Ground-state bootstrap of a Fermi–Pasta–Ulam–Tsingou chain with fixed ends

On the whole of ℝ⁴, with ħ = 1, H = ½(p_x² + p_y² + p_z² + p_w²) + V and
  V = [x² + (y − x)² + (z − y)² + (w − z)² + w²] + [x⁴ + (y − x)⁴ + (z − y)⁴ + (w − z)⁴ + w⁴].
Bound the ground energy E₀ on both sides.

Bounds, including derived ones, are rounded outwards (lower ones down, upper ones up). Widths and growth factors come from the printed numbers, and keep two significant digits.

Expanded, V = 2x⁴ − 4x³y + 6x²y² − 4xy³ + 2y⁴ − 4y³z + 6y²z² − 4yz³ + 2z⁴ − 4z³w + 6z²w² − 4zw³ + 2w⁴ + 2x² − 2xy + 2y² − 2yz + 2z² − 2zw + 2w². The ground state is invariant under (x, y, z, w) → (−x, −y, −z, −w) and (x, y, z, w) → (w, z, y, x). The partial derivatives of V are
  V_x = 8x³ − 12x²y + 12xy² − 4y³ + 4x − 2y
  V_y = −4x³ + 12x²y − 12xy² + 8y³ − 12y²z + 12yz² − 4z³ − 2x + 4y − 2z
  V_z = −4y³ + 12y²z − 12yz² + 8z³ − 12z²w + 12zw² − 4w³ − 2y + 4z − 2w
  V_w = −4z³ + 12z²w − 12zw² + 8w³ − 2z + 4w
Stationarity, ⟨[H, O]⟩ = 0, gives
  O = xp_x: ⟨p_x²⟩ = 8⟨x⁴⟩ − 12⟨x³y⟩ + 12⟨x²y²⟩ − 4⟨xy³⟩ + 4⟨x²⟩ − 2⟨xy⟩
  O = yp_y: ⟨p_y²⟩ = −4⟨x³y⟩ + 12⟨x²y²⟩ − 12⟨xy³⟩ + 8⟨y⁴⟩ − 12⟨y³z⟩ + 12⟨y²z²⟩ − 4⟨yz³⟩ − 2⟨xy⟩ + 4⟨y²⟩ − 2⟨yz⟩
  O = xp_y − yp_x: −4⟨x⁴⟩ + 4⟨x³y⟩ − 4⟨xy³⟩ − 12⟨xy²z⟩ + 12⟨xyz²⟩ − 4⟨xz³⟩ + 4⟨y⁴⟩ − 2⟨x²⟩ − 2⟨xz⟩ + 2⟨y²⟩ = 0
  O = xp_z − zp_x: −8⟨x³z⟩ + 12⟨x²yz⟩ − 4⟨xy³⟩ − 12⟨xyz²⟩ + 8⟨xz³⟩ − 12⟨xz²w⟩ + 12⟨xzw²⟩ − 4⟨xw³⟩ + 4⟨y³z⟩ − 2⟨xy⟩ − 2⟨xw⟩ + 2⟨yz⟩ = 0
  O = yp_w − wp_y: 4⟨x³w⟩ − 12⟨x²yw⟩ + 12⟨xy²w⟩ − 8⟨y³w⟩ + 12⟨y²zw⟩ − 4⟨yz³⟩ − 12⟨yzw²⟩ + 8⟨yw³⟩ + 4⟨z³w⟩ + 2⟨xw⟩ − 2⟨yz⟩ + 2⟨zw⟩ = 0
  O = zp_w − wp_z: 4⟨y³w⟩ − 12⟨y²zw⟩ + 12⟨yz²w⟩ − 4⟨z⁴⟩ + 4⟨z³w⟩ − 4⟨zw³⟩ + 4⟨w⁴⟩ + 2⟨yw⟩ − 2⟨z²⟩ + 2⟨w²⟩ = 0
So E₀ = ⟨ε⟩, with ε = 6x⁴ − 12x³y + 18x²y² − 12xy³ + 6y⁴ − 12y³z + 18y²z² − 12yz³ + 6z⁴ − 12z³w + 18z²w² − 12zw³ + 6w⁴ + 4x² − 4xy + 4y² − 4yz + 4z² − 4zw + 4w².

Every state has ⟨O†O⟩ ≥ 0, and the ground state also has ⟨O†[H, O]⟩ ≥ 0, as O cannot lower its energy. For O = ∂_x + W, with a polynomial W, these are ⟨P⟩ ≥ 0 and ⟨N⟩ ≥ 0, where
  P = xV_x + W² − W_x, N = ½V_xx − 2WV_x + 0.5|∇W|², and likewise in the other variables.

From below:
  O = ∂_x + 2.4x − 0.7y − 0.1z: P₁ = 8x⁴ − 12x³y + 12x²y² − 4xy³ + 9.76x² − 5.36xy − 0.48xz + 0.49y² + 0.14yz + 0.01z² − 2.4
  O = ∂_y − 0.7x + 2.4y − 0.8z − 0.1w: P₂ = −4x³y + 12x²y² − 12xy³ + 8y⁴ − 12y³z + 12y²z² − 4yz³ + 0.49x² − 5.36xy + 1.12xz + 0.14xw + 9.76y² − 5.84yz − 0.48yw + 0.64z² + 0.16zw + 0.01w² − 2.4
  O = ∂_z − 0.1x − 0.8y + 2.4z − 0.7w: P₃ = −4y³z + 12y²z² − 12yz³ + 8z⁴ − 12z³w + 12z²w² − 4zw³ + 0.01x² + 0.16xy − 0.48xz + 0.14xw + 0.64y² − 5.84yz + 1.12yw + 9.76z² − 5.36zw + 0.49w² − 2.4
  O = ∂_w − 0.1y − 0.7z + 2.4w: P₄ = −4z³w + 12z²w² − 12zw³ + 8w⁴ + 0.01y² + 0.14yz − 0.48yw + 0.49z² − 5.36zw + 9.76w² − 2.4
  ε − 0.5P₁ − 0.5P₂ − 0.5P₃ − 0.5P₄ = 2x⁴ − 4x³y + 6x²y² − 4xy³ + 2y⁴ − 4y³z + 6y²z² − 4yz³ + 2z⁴ − 4z³w + 6z²w² − 4zw³ + 2w⁴ − 1.13x² + 1.28xy − 0.08xz − 0.14xw − 1.45y² + 1.7yz − 0.08yw − 1.45z² + 1.28zw − 1.13w² + 4.8
This is 4.26 plus a sum of squares, whose exact Gram matrix has size 11.
Hence E₀ ≥ 4.26.

From above:
  O = ∂_x + 3.7x − 0.1y − 0.1z: N₅ = −59.2x⁴ + 90.4x³y + 1.6x³z − 91.2x²y² − 2.4x²yz + 32xy³ + 2.4xy²z − 0.8y⁴ − 0.8y³z − 17.6x² + 3.6xy + 0.8xz + 5.6y² − 0.4yz + 8.855
  O = ∂_y − 0.1x + 3.7y − 0.1z − 0.1w: N₆ = −0.8x⁴ + 32x³y − 0.8x³z − 0.8x³w − 91.2x²y² + 2.4x²yz + 2.4x²yw + 90.4xy³ − 4.8xy²z − 2.4xy²w + 2.4xyz² − 0.8xz³ − 59.2y⁴ + 90.4y³z + 1.6y³w − 91.2y²z² − 2.4y²zw + 32yz³ + 2.4yz²w − 0.8z⁴ − 0.8z³w + 5.6x² + 3.6xy − 0.8xz − 0.4xw − 17.6y² + 3.6yz + 0.8yw + 5.6z² − 0.4zw + 8.86
  O = ∂_z − 0.1x − 0.1y + 3.7z − 0.1w: N₇ = −0.8xy³ + 2.4xy²z − 2.4xyz² + 1.6xz³ − 2.4xz²w + 2.4xzw² − 0.8xw³ − 0.8y⁴ + 32y³z − 0.8y³w − 91.2y²z² + 2.4y²zw + 90.4yz³ − 4.8yz²w + 2.4yzw² − 0.8yw³ − 59.2z⁴ + 90.4z³w − 91.2z²w² + 32zw³ − 0.8w⁴ − 0.4xy + 0.8xz − 0.4xw + 5.6y² + 3.6yz − 0.8yw − 17.6z² + 3.6zw + 5.6w² + 8.86
  O = ∂_w − 0.1y − 0.1z + 3.7w: N₈ = −0.8yz³ + 2.4yz²w − 2.4yzw² + 1.6yw³ − 0.8z⁴ + 32z³w − 91.2z²w² + 90.4zw³ − 59.2w⁴ − 0.4yz + 0.8yw + 5.6z² + 3.6zw − 17.6w² + 8.855
  −ε − 0.15N₅ − 0.16N₆ − 0.16N₇ − 0.15N₈ = 3.008x⁴ − 6.68x³y − 0.112x³z + 0.128x³w + 10.272x²y² − 0.024x²yz − 0.384x²yw − 7.136xy³ + 0.024xy²z + 0.384xy²w − 0.128xz³ + 0.384xz²w − 0.384xzw² + 0.128xw³ + 3.72y⁴ − 7.464y³z − 0.128y³w + 11.184y²z² − 7.464yz³ + 0.024yz²w − 0.024yzw² − 0.112yw³ + 3.72z⁴ − 7.136z³w + 10.272z²w² − 6.68zw³ + 3.008w⁴ − 2.256x² + 2.948xy − 0.12xz + 0.128xw − 2.92y² + 2.968yz − 0.12yw − 2.92z² + 2.948zw − 2.256w² − 5.4917
This is −6.75 plus a sum of squares, whose exact Gram matrix has size 11.
Hence E₀ ≤ 6.75.

Give weight 1 to x, y, z and w and weight 2 to each momentum. Both conditions, for all O up to a total weight, and stationarity, for products of two such O, form a semidefinite program in the moments. Its least and greatest ⟨H⟩ bound E₀, and its duals are checked exactly. The width between the bounds is relative to the zero-point energy, E₀ − min V ≈ 5.00.

constraints | free moments | lower | upper | width | seconds
⟨V⟩ with position moments only | 25 | 0 | none | — | 0.03
weight 2, without ⟨O†[H, O]⟩ ≥ 0 | 23 | 4.32 | none | — | 0.04
weight 2 (19 operators) | 23 | 4.32 | 6.13 | 0.36 | 0.06
weight 3 (55 operators) | 79 | 4.9987 | 5.044 | 0.0091 | 0.6
weight 4 (140 operators) | 209 | 5.001643 | 5.00198 | 6.7×10⁻⁵ | 12

Trial states give E₀ ≤ 5.46 (Hartree product) and E₀ ≤ 5.001657 (15 oscillator states a variable). The bootstrap's upper bound passes the first at weight 3.

With constraints left out at weight 3, each bound's distance from the opposite end of the best interval, [5.001643, 5.001657], grows by the factor in brackets:

restriction | lower | upper
momenta appear in no product | 4.991 (×3.6) | 5.83 (×20)
no O above weight 2 mixes three variables | 4.9982 (×1.2) | 5.045 (×1.0)
⟨O†[H, O]⟩ ≥ 0 only to weight 2, stationarity kept | 4.32 (×230) | 6.13 (×27)
no O of weight 3 acts on x or w | 4.60 (×140) | 5.69 (×16)
no O of weight 3 acts on y or z | 4.57 (×150) | 5.73 (×17)

The same constraints bound other means. The further columns are uncertified.

mean of | certified at weight 3 | a loose optimum at weight 2, without ⟨O†[H, O]⟩ ≥ 0 | Hartree product state
x² | [0.1941, 0.1981] | 0.2367 | 0.16
y² | [0.2199, 0.2261] | 0.28 | 0.15
xy | [0.0715, 0.0755] | 0.089 | 0 within 10⁻⁴
yw | [0.0371, 0.0408] | 0.048 | 0 within 10⁻⁴
x⁴ | [0.1097, 0.1149] | 0.05751 | 0.075
p_x² | [1.461, 1.478] | 1.21 | 1.54

The loose optimum has ⟨x⁴⟩/⟨x²⟩² = 1.03, while the true ratio is in [2.79, 3.05]. O = 0.68x + y + z + 0.68w − 0.03x³ − 0.05x²y − 0.01x²z − 0.01yw² − 0.05zw² − 0.03w³ has zero mean, ⟨O[H, O]⟩ ≤ 1.4072 and ⟨O²⟩ ≥ 1.0644, so E₁ − E₀ ≤ 1.323 (diagonalization gives 1.300). The harmonic approximation min V + ½Σω, with min V ≈ 0 and ω ≈ 0.87, 1.66, 2.29, 2.69, gives 3.755, which is provably too low.